Quantum bond vibrations in an acyclic C₉H₁₁⁺ skeleton

In a Su–Schrieffer–Heeger model without Coulomb terms, 8 π electrons in all, each of spin ½, move on 9 carbon atoms, bonded along 1–2–3–4–5–6–7, 3–8–9. The one-electron matrix h has −t on each of the 8 bonds, and each t is the coordinate of its own untruncated oscillator, with the potential (t − 1)²/κ and the quantum ω. In units of an unstrained bond's hopping, κ = 0.5 and ω = 0.05. Enclose the ground energy E, counted from the free oscillators' zero-point energy.

Bounds are rounded outwards (lower ones down, upper ones up), and both terms of a bond's energy are rounded so as to lower it. The tables' gaps come from the printed numbers.

At t = 1, det(x + h) = x(x − 1)(x + 1)(x⁶ − 7x⁴ + 13x² − 5). The occupied Hückel levels are −2.042, −1.520, −1.000, −0.720, which before rounding give −10.565. A Lewis structure that doubles 2–3, 4–5, 6–7, 8–9, at t = 1.5, gives E ≤ −4·2.5 = −10.

At any geometry the electrons' energy is at least −tr|X| − μ, with X = h − μ, and tr|X| ≤ tr(A + XA⁻¹X)/2 for every matrix A > 0. That is quadratic in the t's, so H lies above a set of softened harmonic oscillators. For μ = 0 and a diagonal A, each atom adds −A/2. A bond gains −ct², with c the mean of 1/A on its two atoms, and its ground energy is −c/(1 − κc) + (ω/2)(√(1 − κc) − 1).
A = 1.8, as in McClelland's bound, gives E ≥ −9·0.9 − 8(0.7693 + 0.0038) = −14.2848. Better, take A = 1.4 on the three atoms with one bond, 1.9 on the five atoms with two bonds and 2.3 on the one atom with three bonds:
three bonds of type 1–2: c = 165/266, 1 − κc = 367/532, energy −0.8992 − 0.0043
two bonds of type 2–2: c = 10/19, 1 − κc = 14/19, energy −0.7143 − 0.0036
three bonds of type 2–3: c = 210/437, 1 − κc = 332/437, energy −0.6326 − 0.0033
So E ≥ −(3·1.4 + 5·1.9 + 1·2.3)/2 − 3·0.9035 − 2·0.7179 − 3·0.6359 = −14.054.

From above, relaxing the bonds to t = 1 + κp, with p the bond order, moves the levels to −2.64, −2.02, −1.43, −1.05, at an elastic cost of 1.869. From the unrounded levels, that determinant gives E ≤ −12.421, and mixing in states with one phonon and one electron–hole pair gives E ≤ −12.431 (20 ms). The unrounded levels' HOMO–LUMO gap goes from 0.720 to 1.050. The tables give upper minus lower bound relative to the upper bound's gain over Hückel, here 1.866. The choice A = |X|, with μ at the Fermi level, makes the inequality exact at one geometry. At the relaxed one its diagonal is 1.34, 1.80, 1.97, 1.71, 1.69, 1.83, 1.32, 1.80, 1.34. The first two rows are worked above, and each later bound is a separate certificate with a full matrix A.
A | E ≥ | gap
a number | −14.2848 | 99%
by number of bonds | −14.054 | 87%
|X| with every t ≈ 1.33 | −12.570 | 7.4%
|X| at the relaxed geometry | −12.470 | 2.1%
optimized (50 ms) | −12.470 | 2.1%

At the relaxed geometry the comparison potential touches the true one and is convex, so for classical nuclei that geometry is the global minimum (to 10⁻⁶ in energy). The optimized A leaves frequencies of 0.65, 0.69, 0.70, 0.72, 0.79, 0.83, 0.85, 0.86 times ω. Against the determinant it loses 0.049, 0.80% of that in the potential's minimum and 99.20% in zero-point energy, while the phonon admixture gains 0.010. Uncertified:
bonds | Hückel p | relaxed t | mean t in the lower bound
1–2, 8–9 | 0.85 | 1.43 | 1.43
2–3, 3–8 | 0.48 | 1.23 | 1.23
3–4 | 0.57 | 1.28 | 1.28
4–5 | 0.70 | 1.36 | 1.36
5–6 | 0.53 | 1.24 | 1.24
6–7 | 0.83 | 1.43 | 1.43

one change | range of relaxed t | E ≥, relaxed A | E ≥, optimized A | E ≤ | gap
ω = 0.03 | as above | −12.451 | −12.450 | −12.427 | 1.2%
ω = 0.3 | as above | −12.713 | −12.700 | −12.477 | 12%
ω = 0.5 | as above | −12.907 | −12.874 | −12.507 | 19%
ω = 1 | as above | −13.392 | −13.283 | −12.564 | 36%
κ = 0.1 | 1.05 to 1.09 | −10.9453 | −10.9453 | −10.9368 | 2.3%
κ = 0.2 | 1.09 to 1.17 | −11.326 | −11.326 | −11.309 | 2.3%
κ = 0.3 | 1.14 to 1.26 | −11.707 | −11.707 | −11.682 | 2.2%
κ = 1.2 | 1.50 to 2.08 | −15.160 | −15.157 | −15.077 | 1.8%
κ = 1.5 | 1.59 to 2.36 | unstable | −16.323 | −16.220 | 1.8%